Delsarte–Yudin bounds for 17 axes on ℝP³ with the soft-core repulsion 1/(1 + (r/0.7)⁶)

N = 17 undirected axes in ℝ⁴ act as classical particles. Two at an angle θ have the distance r = sin θ. (As unit quaternions they are orientations of a rigid body, and θ is half the rotation angle.) The energy E sums 1/(1 + (r/0.7)⁶) over all 136 pairs, and E₀ is its minimum. Particles may coincide.

Bounds are rounded outwards (lower ones down, upper ones up). Gaps and the slack on the trial come from the printed bounds, and shares of the slack are rounded so that they add up.

Write 1/(1 + (r/0.7)⁶) as f(t), with t = cos²θ. The zonal polynomials of ℝP³ are P₁ = (4t − 1)/3, P₂ = (16t² − 12t + 1)/5, P₃ = (64t³ − 80t² + 24t − 1)/7, P₄ = (256t⁴ − 448t³ + 240t² − 40t + 1)/9, P₅ = (1024t⁵ − 2304t⁴ + 1792t³ − 560t² + 60t − 1)/11, … By the addition theorem, each structure factor S_k = 1 + (2/17) Σ_pairs P_k(t) is a sum of squares. For h = Σ c_k P_k,
E = 144.5 c₀ − 8.5 h(1) + Σ_pairs (f − h) + 8.5 Σ_(k≥1) c_k S_k,
so E₀ ≥ 144.5 c₀ − 8.5 h(1) if h ≤ f and c₁, c₂, … ≥ 0. Numerically f = 0.288 + 0.727 P₁ + 0.246 P₂ − 0.168 P₃ − 0.141 P₄ − 0.000463 P₅ + 0.0410 P₆ + … The negative P₃ term rules out h = f.

Linear programs find h, and interval arithmetic proves h ≤ f. The dual optimum (uncertified) gives a particle w partners at each contact point t, and its first negative S_k shows the least degree worth trying next.
degree | t (w) with w ≥ 0.01 | f(t) | lower bound | next S_k ≤ −0.002 (k ≤ 20) | seconds
1 | 0.203 (16) | 0.189 | 25.65 | S₂ = −1.5 | 0.05
2 | 0.167 (15.3), 1 (0.7) | 0.169, 1 | 27.921 | – | 0.04

The best of 300 descents puts the particles on 11 sites, to within r = 0.02: 6 sites holding 2 and 5 sites holding 1. Between sites t runs from 0 to 0.356. Its S_k start 0.037, 0.22, 3.6, 0.69, 1.7, 2.2. Its verified energy gives 27.921 ≤ E₀ ≤ 28.683. Random positions average 39.18, so the correlation energy (the amount that the upper bound saves) is 10.50. Relative to the correlation energy, the gap is 29% at degree 1 and 7.3% at 2.

A short certificate is exactly
h = 0.251 + 0.56 P₁ + 0.18 P₂,
with h ≤ f proved on 8 subintervals. It has h(1) = 0.991 against f(1) = 1, so E₀ ≥ 27.846. Its slack on the trial is 0.837. From unrounded values, the S_k supply 61.3% of that, including S₁ (21.2%) and S₂ (40.1%). The table shares out the rest, assigning the trial's pairs to the nearest local minimum of f − h.
t | P₁, P₂ | f | h | pairs | share of slack
0.168 | −0.109, −0.113 | 0.170 | 0.169 | 130 | 32.3%
1 | 1, 1 | 1.000 | 0.991 | 6 | 6.4%

The same h gives E₀ ≥ 0.1255N² − 0.4955N for every N.
N | lower | trial's sites × occupancy | upper
15 | 20.805 | 4×2 + 7×1 | 21.544
16 | 24.200 | 5×2 + 6×1 | 25.012
17 | 27.846 | 6×2 + 5×1 | 28.683
18 | 31.743 | 8×2 + 2×1 | 32.500
19 | 35.891 | 8×2 + 3×1 | 36.635

Must particles come close? If all pairs have r ≥ r₀, h ≤ f is only needed there, and degree 20 gives E ≥ 28.012 for r₀ = 0.1, E ≥ 28.310 for r₀ = 0.2 and E ≥ 28.819 for r₀ = 0.3. The last exceeds the upper bound, so every ground state has a pair with r < 0.3.